The 3pπ level of OLi¹⁰⁺ at R = 2 bohr

An electron in ℝ³ has H = −½Δ − 8/r_A − 3/r_B in atomic units, with A and B fixed 2 apart. In ξ = (r_A+r_B)/2 and η = (r_B−r_A)/2, 3pπ has axial angular momentum m = 1, one node in ξ and no node in η. We enclose the 3pπ eigenvalue E.

Bounds are rounded outwards (lower ones down, upper ones up). Gaps and percentages come from the printed numbers, unless stated otherwise.

At R = 0 the level is the 3p state of charge 11, at −121/18. At large R, 3pπ becomes A's n = 3 parabolic state with n₁ = 1, n₂ = 0, at −32/9.

With E = −(1/2)p², 2r_Ar_B(H−E) splits into
X = −∂(ξ²−1)∂ + 1/(ξ²−1) + p²(ξ²−1) − 22ξ on ξ > 1 and Y = −∂(1−η²)∂ + 1/(1−η²) + p²(1−η²) − 10η on |η| < 1.
Let α be X's second eigenvalue, and β Y's lowest. Both grow with p, and they cancel at the p of 3pπ. So any p and λ with α ≥ λ ≥ −β prove E ≥ −(1/2)p², and the reverse inequalities prove the reverse.

For a lower bound take p = 3.07 and λ = −3.5, and put ν = 22/2p = 1100/307 and x = 6.14(ξ−1). Expand in Laguerre functions, f = √x e^(−x/2) Σ cₖLₖ⁽¹⁾(x), whose squared norms go as the binomials C(k+1,1). X is the diagonal 12.28(k+1) − ν(ν−1) − 22, plus D†D with D = x d/dx + x/2 − 793/307, minus 3.07/(x+12.28). D†D is a sum of squares that link neighbouring k. The last term is −1/4 plus more squares, since f²x/(x+12.28) is the minimum of (f−d)² + xd²/12.28 over a second series d with coefficients dₖ. Dropping the squares that reach k ≥ 3 can only lower X + 3.5. It leaves a diagonal tail ≥ 21.1 and this form, exact in the proof and rounded here:
−15.73c₀² − 6.891c₁² + 26.50c₂² + (2.083c₀ + 2c₁)² + 2(1.083c₁ + 3c₂)² + 0.25(c₀ − d₀)² + 0.5(c₁ − d₁)² + 0.75(c₂ − d₂)² + 0.04072(d₀ − d₁)² + 0.1221(d₁ − d₂)².
Gaussian elimination, here and below on the exact form, gives the pivots 0.291 (d₀), −11.4 (c₀), 0.657 (d₁), 1.08 (c₁), 0.841 (d₂), 6.27 (c₂). Each negative one counts an eigenvalue under λ, and with one negative pivot, α ≥ −3.5.

On series Σ (2l+1)uₗPₗ⁽¹⁾(η) of associated Legendre functions, Y − 3.5 has the form Σ C(l+1,2)[(2l+1)(l²+l−13.5)uₗ² + 10(l+2)(uₗ−uₗ₊₁)² + 9.4249(l+2)(l+3)(uₗ−uₗ₊₂)²/(2l+3)]. Dropping the squares that reach l ≥ 7 leaves a tail ≥ 42.5 and this symmetric 6×6 band matrix:
l | diagonal | to l+1 | to l+2 | pivot
1 | 18.12 | −30 | −22.62 | 18.1
2 | 118.3 | −120 | −80.78 | 68.6
3 | 568.1 | −300 | −188.5 | 179
4 | 1926 | −600 | −359.9 | 511
5 | 4561 | −1050 | – | 1942
6 | 9190 | – | – | 7207
With no negative pivot, β ≥ 3.5 and E ≥ −(1/2)(3.07)² ≥ −4.713.

For an upper bound keep every square, but set the coefficients with k ≥ 3 or l ≥ 7 to zero, which can only raise α and β. At p = 3.05, λ = −3.6 and ν = 220/61, X + 3.6 gives
−15.85c₀² − 7.301c₁² + 25.65c₂² + (2.107c₀ + 2c₁)² + 2(1.107c₁ + 3c₂)² + 3(0.1066c₂)² + 0.25(c₀ − d₀)² + 0.5(c₁ − d₁)² + 0.75(c₂ − d₂)² + 0.04098(d₀ − d₁)² + 0.1230(d₁ − d₂)² + 0.2459d₂²,
with pivots 0.291 (d₀), −11.4 (c₀), 0.658 (d₁), 0.808 (c₁), 1.08 (d₂), −10.1 (c₂), so α < −3.6. Y − 3.6 gives Σ C(l+1,2)[(2l+1)(l²+l−13.6)uₗ² + 10(l+2)(uₗ−uₗ₊₁)² + 9.3025(l+2)(l+3)(uₗ−uₗ₊₂)²/(2l+3)], which is about −289 at (u₁, u₂, u₃, u₄, u₅, u₆) = (50, 24, 9, 3, 1, 0). So β < 3.6 and E < −4.651.

Keeping N Laguerre and L Legendre terms, and tuning p, gives these bounds on E. The spreads are the distances between the two bounds on α, and on β, at the true p.
N | L | α spread | β spread | lower | upper | gap/(−E) | time
0 | 0 | – | – | −9.18 | none | – | 6 ms
3 | 2 | 0.0003 | 11 | −7.17 | −4.28 | 62% | 8 ms
3 | 4 | 0.0003 | 1 | −5.00 | −4.66 | 7.3% | 8 ms
3 | 6 | 0.0003 | 0.02 | −4.6850 | −4.6814 | 0.077% | 9 ms
3 | 8 | 0.0003 | 6×10⁻⁵ | −4.681664 | −4.681595 | 0.0015% | 9 ms
4 | 10 | 3×10⁻⁶ | 7×10⁻⁸ | −4.68161487 | −4.68161433 | 1.2×10⁻⁵% | 9 ms
5 | 10 | 7×10⁻⁸ | 7×10⁻⁸ | −4.681614520 | −4.681614493 | 5.8×10⁻⁷% | 9 ms
The first row, with no squares, solves 8p + 11/p − 121/p² = 30.25. With long cuts but one whole group of squares omitted, the bound is −6.07 without p²(1−η²) (30% too low), −5.58 without 10(1−η) (19% too low), −5.31 without D†D (13% too low) and −4.693 without the differences of the dₖ (0.24% too low).

Uncertified, the eigenfunctions of X and Y for 3pπ have ⟨ξ⟩ = 1.665, ⟨ξ²⟩ = 3.066, ⟨η⟩ = 0.685 and ⟨η²⟩ = 0.518. So ⟨1/r_A⟩ = (1.665 + 0.685)/(3.066 − 0.518) = 0.922, ⟨1/r_B⟩ = (1.665 − 0.685)/(3.066 − 0.518) = 0.385. Their unrounded values give ⟨−½Δ⟩ = 3.85 and, by the virial theorem, dE/dR = 0.41.

Going through the united atom's n = 3 shell, cuts that reach a gap of 0.01% before rounding give:
level | ξ, η nodes | p | N | L | E
3sσ | 2, 0 | 3.0 | 4 | 8 | [−4.5175, −4.5171]
3pσ | 1, 1 | 3.1 | 4 | 9 | [−4.9604, −4.9602]
3pπ | 1, 0 | 3.1 | 3 | 7 | [−4.6819, −4.6815]
3dσ | 0, 2 | 4.1 | 3 | 9 | [−8.5142, −8.5138]
3dπ | 0, 1 | 3.3 | 3 | 8 | [−5.4528, −5.4525]
3dδ | 0, 0 | 3.1 | 3 | 7 | [−4.9195, −4.9194]
This proves 3dσ < 3dπ < 3pσ < 3dδ < 3pπ < 3sσ.